Rabi model with a Kerr term: seventh level of a sector

A doublet (σz = ±1, σ₊ = σ₋† = |↑⟩⟨↓|) couples to an untruncated oscillator a. In units of a's quantum,
H = a†a + 2.5σz + 0.5a†²a² + 1.5(a + a†)(σ₊ + σ₋).
Enclose the seventh-lowest eigenvalue E among the states that H connects to |0,↓⟩ (no quanta).

Bounds are rounded outwards (lower ones down, upper ones up). Gaps come from the printed numbers.

aσ₊ annihilates |0,↓⟩, and a†σ₊ and a†σ₋ alternately generate |0,↓⟩, |1,↑⟩, |2,↓⟩, |3,↑⟩, |4,↓⟩, …. In this chain d(n) = ⟨n|H|n⟩ and β(n) = ⟨n−1|H|n⟩², counting sites from 0.
|2j,↓⟩: d(2j) = 2j − 2.5 + 0.5(2j)(2j−1) = 2j² + j − 2.5, β(2j) = 2.25(2j).
|2j+1,↑⟩: d(2j+1) = (2j+1) + 2.5 + 0.5(2j+1)(2j) = 2j² + 3j + 3.5, β(2j+1) = 2.25(2j+1).
Thus d = −2.5, 3.5, 0.5, 8.5, 7.5, 17.5, 18.5, 30.5, … and β = 0, 2.25, 4.5, 6.75, 9, 11.25, 13.5, 15.75, ….

For any weight q > 0, a link can lower the energy by at most qψ(n)² + (β/q)ψ(n−1)², by a completed square. So H ≥ diag R, with R(n) = d(n) − q(n) − β(n+1)/q(n+1) and q(0) = 0. For the tail, q(2j) = 2j and q(2j+1) = 2j+1 give
R(2j) = 2j² + j − 2.5 − 2j − 2.25 = 2j² − j − 4.75,
R(2j+1) = 2j² + 3j + 3.5 − (2j+1) − 2.25 = 2j² + j + 0.25.
Beyond site 10, R(n) ≥ R(11) = 55.25 ≥ x = 21.209, so there the pivots of H − x, eliminated inwards by p(n) = d(n) − x − β(n+1)/p(n+1), are at least q(n). From q(11) = 11, rounding down:
p(10): 31.291 − 24.75/11 → 29.041
p(9): 26.291 − 22.5/29.041 → 25.516
p(8): 12.291 − 20.25/25.516 → 11.497
p(7): 9.291 − 18/11.497 → 7.725
p(6): −2.709 − 15.75/7.725 → −4.748
p(5): −3.709 + 13.5/4.748 → −0.866
p(4): −13.709 + 11.25/0.866 → −0.719
p(3): −12.709 + 9/0.719 → −0.192
p(2): −20.709 + 6.75/0.192 → 14.447
p(1): −17.709 − 4.5/14.447 → −18.021
p(0): −23.709 + 2.25/18.021 → −23.585
With six negative pivots, Sylvester's law of inertia allows at most six levels below x, so E ≥ 21.209.

Cutting the chain after site 10 can only raise each level (Ritz). At x = 21.211, rounding up:
p(10): 31.289 → 31.289
p(9): 26.289 − 22.5/31.289 → 25.57
p(8): 12.289 − 20.25/25.57 → 11.498
p(7): 9.289 − 18/11.498 → 7.724
p(6): −2.711 − 15.75/7.724 → −4.75
p(5): −3.711 + 13.5/4.75 → −0.868
p(4): −13.711 + 11.25/0.868 → −0.75
p(3): −12.711 + 9/0.75 → −0.711
p(2): −20.711 + 6.75/0.711 → −11.217
p(1): −17.711 + 4.5/11.217 → −17.309
p(0): −23.711 + 2.25/17.309 → −23.581
Seven are negative, so E < 21.211.

Likewise, with more digits and enough sites to converge, for levels 1 to 8:
level | uncoupled | lower | upper
1 | −2.5 | −2.9623 | −2.9622
2 | 0.5 | −1.0425 | −1.0424
3 | 3.5 | 4.1565 | 4.1566
4 | 7.5 | 5.2541 | 5.2542
5 | 8.5 | 10.7893 | 10.7894
6 | 17.5 | 14.6605 | 14.6606
7 | 18.5 | 21.2095 | 21.2096
8 | 30.5 | 28.1538 | 28.1539
Levels 3 and 4 stay at least 1.09 apart.

Levels 6 to 8 have the mean spacing D ≈ 6.75. Each row is a separate certificate, whose pivots keep more digits than the worked ones.
last site kept | lower (pivots) | upper (chain cut there) | gap/D | time
6 | 21.13 | 22.09 | 0.14 | 3 ms
7 | 21.14 | 21.33 | 0.028 | 3 ms
8 | 21.189 | 21.219 | 0.0044 | 4 ms
9 | 21.20900 | 21.20985 | 1.3e-4 | 4 ms
11 | 21.20958627 | 21.20958650 | 3.4e-8 | 4 ms
12 | 21.2095864489 | 21.2095864511 | 3.3e-10 | 4 ms

The uncertified eigenvector's largest weights are 54.1% on |5,↑⟩, 32.4% on |6,↓⟩ and 8.5% on |7,↑⟩, with ⟨a†a⟩ ≈ 5.49 and ⟨σz⟩ ≈ 0.257.